Effective mass along ∇x from the ground state's density, in a simple cubic lattice with space group P4̄3n

In the infinite continuum, H = −∇² + (∇²√ρ)/√ρ has ground state √ρ, where

ρ = 1 − 0.06 C₁ + 0.1 C₂ − 0.35 C₃
C₁ = cos 2x + cos 2y + cos 2z
C₂ = cos 2x cos y − cos 2x cos z + cyclic
C₃ = sin 2x sin y sin z + cyclic

For small k along ∇x the lowest band is φ|k|². Bound φ = m/m*, which is also a mean-field condensate's superfluid fraction at this density. “+ cyclic” adds the two images, under x → y → z → x, of all the terms before it in its sum.

Bounds are rounded outwards (lower ones down, upper ones up). Percentages come from the printed numbers.

For periodic u, the state √ρ exp(iκ(x + u)) has energy κ²J, where J = ⟨ρ|∇(x + u)|²⟩ is a mean over the cell. The best u is exact to order κ², so φ = min J. Subdividing the cell proves 0.39 ≤ ρ ≤ 1.79, so φ ≥ 0.39. By Cauchy–Schwarz, any conserved current also gives a lower bound. A uniform one gives φ ≥ 1/⟨1/ρ⟩ ≥ 0.93, and straight streamlines (Leggett) the mean of each line's harmonic mean, φ ≥ 0.93. At fixed x, ρ averages to 1 − 0.06 cos 2x, so the best u(x) gives the harmonic mean of that, φ ≤ 0.999.

Any u has a residual r = ∇·ρ∇(x + u), and correcting it would lower J by exactly ⟨r (−∇·ρ∇)⁻¹ r⟩. Replacing ρ there by its extremes puts the minimum between J − R/0.39 and J − R/1.79, where R = ⟨r (−∇²)⁻¹ r⟩. These 25 waves are needed, with −∇²f = tf:

wave | t | mean square
f₁ = sin 2x | 4 | 1/2
f₂ = sin 2x cos y − sin 2x cos z | 5 | 1/2
f₃ = sin x cos 2y − sin x cos 2z | 5 | 1/2
f₄ = cos 2x sin y sin z | 6 | 1/8
f₅ = cos x sin 2y sin z + cos x sin y sin 2z | 6 | 1/4
f₆ = sin x cos y + sin x cos z | 2 | 1/2
f₇ = sin y sin z | 2 | 1/4
f₈ = sin 2y sin z − sin y sin 2z | 5 | 1/2
f₉ = sin x cos 2y cos z + sin x cos y cos 2z | 6 | 1/4
f₁₀ = cos 2x sin 2y sin z − cos 2x sin y sin 2z | 9 | 1/4
f₁₁ = sin 3x cos y + sin 3x cos z | 10 | 1/2
f₁₂ = sin x cos 3y + sin x cos 3z | 10 | 1/2
f₁₃ = cos x sin 3y sin z − cos x sin y sin 3z | 11 | 1/4
f₁₄ = sin 3x cos 2y cos z + sin 3x cos y cos 2z | 14 | 1/4
f₁₅ = cos 2x sin 3y sin z + cos 2x sin y sin 3z | 14 | 1/4
f₁₆ = sin x cos 3y cos 2z + sin x cos 2y cos 3z | 14 | 1/4
f₁₇ = sin 4x | 16 | 1/2
f₁₈ = cos 2x sin 3y sin 2z − cos 2x sin 2y sin 3z | 17 | 1/4
f₁₉ = cos 4x sin y sin z | 18 | 1/8
f₂₀ = sin 3x cos 3y + sin 3x cos 3z | 18 | 1/2
f₂₁ = cos 3x sin 3y sin z − cos 3x sin y sin 3z | 19 | 1/4
f₂₂ = sin 4x cos 2y + sin 4x cos 2z | 20 | 1/2
f₂₃ = cos 4x sin 2y sin z − cos 4x sin y sin 2z | 21 | 1/4
f₂₄ = sin 3x cos 3y cos 2z + sin 3x cos 2y cos 3z | 22 | 1/4
f₂₅ = sin 4x cos 2y cos 2z | 24 | 1/8

∇x·∇C₁ = −2 f₁, ∇x·∇C₂ = −2 f₂ + f₃ and ∇x·∇C₃ = 2 f₄ + f₅. So u = 0 has r = 0.12 f₁ − 0.2 f₂ + 0.1 f₃ − 0.7 f₄ − 0.35 f₅ and R = 0.12²×(1/2)/4 + 0.2²×(1/2)/5 + 0.1²×(1/2)/5 + 0.7²×(1/8)/6 + 0.35²×(1/4)/6 ≈ 0.02211, giving 0.943 ≤ φ ≤ 0.988. Next vary u in f₄.

−∇·(C₁∇f₄) = −4 f₄ + f₇ + 4 f₁₅ + 5 f₁₉
−∇·(C₂∇f₄) = (3/4) f₈ + (5/4) f₁₀ − (3/2) f₁₃ + (9/4) f₁₈ − (5/2) f₂₁ + (11/4) f₂₃
−∇·(C₃∇f₄) = −(1/8) f₆ + (3/8) f₉ + (5/8) f₁₁ + (5/8) f₁₂ − (7/8) f₁₄ − (7/8) f₁₆ + f₁₇ − (9/8) f₂₀ − (5/4) f₂₂ + (11/8) f₂₄ + (3/2) f₂₅

With coefficient c₄, J = 1 + 0.175 c₄ + 0.78 c₄². Near its minimum, u = −0.11 f₄ has J ≈ 0.9902 and
r = 0.12 f₁ − 0.2 f₂ + 0.1 f₃ − 0.0136 f₄ − 0.35 f₅ + 0.0048125 f₆ − 0.0066 f₇ + 0.00825 f₈ − 0.0144375 f₉ + 0.01375 f₁₀ − 0.0240625 f₁₁ − 0.0240625 f₁₂ − 0.0165 f₁₃ + 0.0336875 f₁₄ − 0.0264 f₁₅ + 0.0336875 f₁₆ − 0.0385 f₁₇ + 0.02475 f₁₈ − 0.033 f₁₉ + 0.0433125 f₂₀ − 0.0275 f₂₁ + 0.048125 f₂₂ + 0.03025 f₂₃ − 0.0529375 f₂₄ − 0.05775 f₂₅.
Then R ≈ 0.0123 (its largest parts being 41% from f₅, 33% from f₂ and 15% from f₁), so 0.958 ≤ φ ≤ 0.984. The best u has the symmetry of ∇x·∇ρ, and all such waves up to a cutoff give:

symmetrized waves in u | J ≤ | φ ≥ | φ ≤ | width/(1 − φ) | time
10 with t ≤ 6 | 0.9785 | 0.9764 | 0.9781 | 7.6% | 1 ms
24 with t ≤ 13 | 0.9784 | 0.9766 | 0.9780 | 6.3% | 1 ms
53 with t ≤ 21 | 0.97780 | 0.97747 | 0.97773 | 1.2% | 1 ms
117 with t ≤ 37 | 0.977666 | 0.977632 | 0.977659 | 0.12% | 2 ms
259 with t ≤ 62 | 0.9776519 | 0.9776504 | 0.9776516 | 0.0054% | 5 ms
465 with t ≤ 91 | 0.97765134 | 0.97765118 | 0.97765130 | 0.00054% | 14 ms

So 1.02285958 ≤ m*/m ≤ 1.02285971. Second order in ρ − 1 gives 1 − 0.02211, which is provably too high, by about 1.1% of 1 − φ.

Changing the modulation gives:

ρ | second order | certified φ
1 − 0.03 C₁ + 0.05 C₂ − 0.175 C₃ | 0.9945 | [0.9944, 0.9945]
1 + 0.03 C₁ − 0.05 C₂ + 0.175 C₃ | 0.9945 | [0.9943, 0.9944]
1 + 0.1 C₂ − 0.35 C₃ | 0.9797 | [0.9788, 0.9789]
1 − 0.06 C₁ − 0.35 C₃ | 0.9829 | [0.9829, 0.9830]
1 − 0.06 C₁ + 0.1 C₂ | 0.9932 | [0.9929, 0.9930]